How much frustration a ferromagnet on the frustrated bilayer honeycomb lattice survives, J = (−1, −0.25, J₃)

Spins 1/2 sit on the infinite frustrated bilayer honeycomb lattice. Its 2D cell has four sites (A1 to A4), and A4(−1,0) is A4 shifted by (−1,0) cells. Each cell's 14 bonds form three symmetry classes:
class 1, J₁ = −1: A1–A4, A1–A4(−1,0), A1–A4(0,−1), A2–A3, A2–A3(1,0), A2–A3(0,1) (in a layer, making separate nets)
class 2, J₂ = −0.25: A1–A3, A2–A4 (rungs, making dimers)
class 3, J₃ > 0: A1–A2, A1–A2(−1,0), A1–A2(0,−1), A3–A4, A3–A4(−1,0), A3–A4(0,−1) (diagonals between the layers, making separate nets)
H = Σ J Sᵢ·Sⱼ counts each bond once, with ħ = 1. Bound J₃*, the largest J₃ at which the fully polarized state is a ground state.

Bounds are rounded outwards (lower ones down, upper ones up). Gaps come from the printed bounds.

Let p₁, p₂, p₃ average the singlet projector Π = 1/4 − S·S by class. A cell's energy exceeds the polarized state's by 6p₁ + 0.5 p₂ − 6J₃p₃. Three spins obey aΠ₁₂ + bΠ₂₃ ≥ Π₁₃/(1/a + 1/b) for a, b > 0, like conductances in series. The path A1–A4–A2 spans a class-3 bond. Sharing each ferromagnetic coupling among that path's symmetry copies gives 1 to its one class-1 bond and 1/12 to its one class-2 bond. So J₃* ≥ 1/(1 + 12) = 1/13.

To test a magnon, tilt the spins by small angles proportional to u = 0, 1, 1, 0 on A1, A2, A3, A4 in every cell. A bond's Π is then proportional to (Δu)², and by class Σ(Δu)² is 0, 2 × 1² = 2 and 6 × 1² = 6. So J₃* ≤ (0.25 × 2)/6 = 1/12 < 0.084.

Each of these optimized states lies below the polarized one for J₃ over its entry, by interval arithmetic.
state | J₃* ≤
four unentangled spins, repeated by (1,0) (0,1), with p₃ = 0.50 | 0.084
one 12-site cluster, repeated by (1,1) (1,−2), with p₃ = 0.50 | 0.081
one 12-site cluster joined by three 4-site gates, repeated by (1,1) (1,−2), with p₃ = 0.50 | 0.081
A search for compact bound states of two, three or four magnons found none that beats one magnon.

Spread the coefficients of 6p₁ + 0.5 p₂ − 6J₃p₃ over a cluster to make an operator W, perhaps with added terms whose weights cancel over equivalent places. If W ≥ 0, then summing its symmetry copies shows that no state lies below the polarized one, so J₃* ≥ J₃. Here are six of 44 clusters tried with tuned weights, each the best trade-off of bound and simplicity in its size range, except one, picked as a weaker contrast:
I, A1 with two of its seven neighbours: A1, A4, A3
II, a class-1 bond with six of its ten neighbours: A1, A4, A2, A3, A1(1,0), A1(0,1), A4(−1,0), A4(0,−1)
III, a triangle with six of its nine neighbours and two further sites: A1, A2, A3, A2(−1,0), A2(0,−1), A4(−1,0), A4(0,−1), A3(1,0), A3(0,1), A3(1,−1), A3(−1,1)
IV, a tetrahedron with its eight neighbours: A1, A2, A3, A4, A1(1,0), A1(0,1), A2(−1,0), A2(0,−1), A3(1,0), A3(0,1), A4(−1,0), A4(0,−1)
V, a class-3 bond with six of its ten neighbours and four further sites: A1, A2, A3, A4, A1(1,0), A1(0,1), A2(−1,0), A2(0,−1), A3(1,−1), A3(−1,1), A4(1,−1), A4(−1,1)
VI, A1 with its seven neighbours and six further sites: A1, A3, A4, A4(−1,0), A4(0,−1), A2, A2(−1,0), A2(0,−1), A1(1,0), A1(−1,0), A1(0,1), A1(0,−1), A1(1,−1), A1(−1,1)
The table has the best J₃ at which a search by Newton's method certified each, to 0.001, with the number of free weights in brackets.
cluster | sites | equal weights | tuned weights | added pair terms | added four-site terms | gap relative to 0.081 | seconds
I | 3 | 0.076 | none free | none free | not run | 6.2% | <0.1
II | 8 | 0.078 | 0.079 (3) | 0.079 (4) | 0.079 (9) | 2.5% | 1
III | 11 | 0.077 | 0.079 (8) | 0.079 (20) | not run | 2.5% | 2
IV | 12 | 0.078 | 0.079 (3) | 0.079 (5) | not run | 2.5% | 0.8
V | 12 | 0.061 | 0.079 (5) | 0.079 (10) | not run | 2.5% | 5
VI | 14 | 0.078 | 0.079 (5) | 0.079 (10) | not run | 2.5% | 8

At J₃ = 0.079, number the sites of II from 1 to 8 and share out these weights evenly:
Π, class 1, total 6: 2.21 over 1–2; 0.36 over 1–7, 1–8, 2–5, 2–6; 3.43 over 3–4
Π, class 2, total 0.5: 0.5 over 1–4, 2–3
Π, class 3, total −0.474: −0.434 over 1–3, 2–4; −0.04 over 3–5, 3–6, 4–7, 4–8
Interval Cholesky factorization proves W ≥ 0.0012 outside the polarized multiplet, where it vanishes, so J₃* ≥ 0.079.

So 0.079 ≤ J₃* ≤ 0.081. The two sides are only 0.002 apart.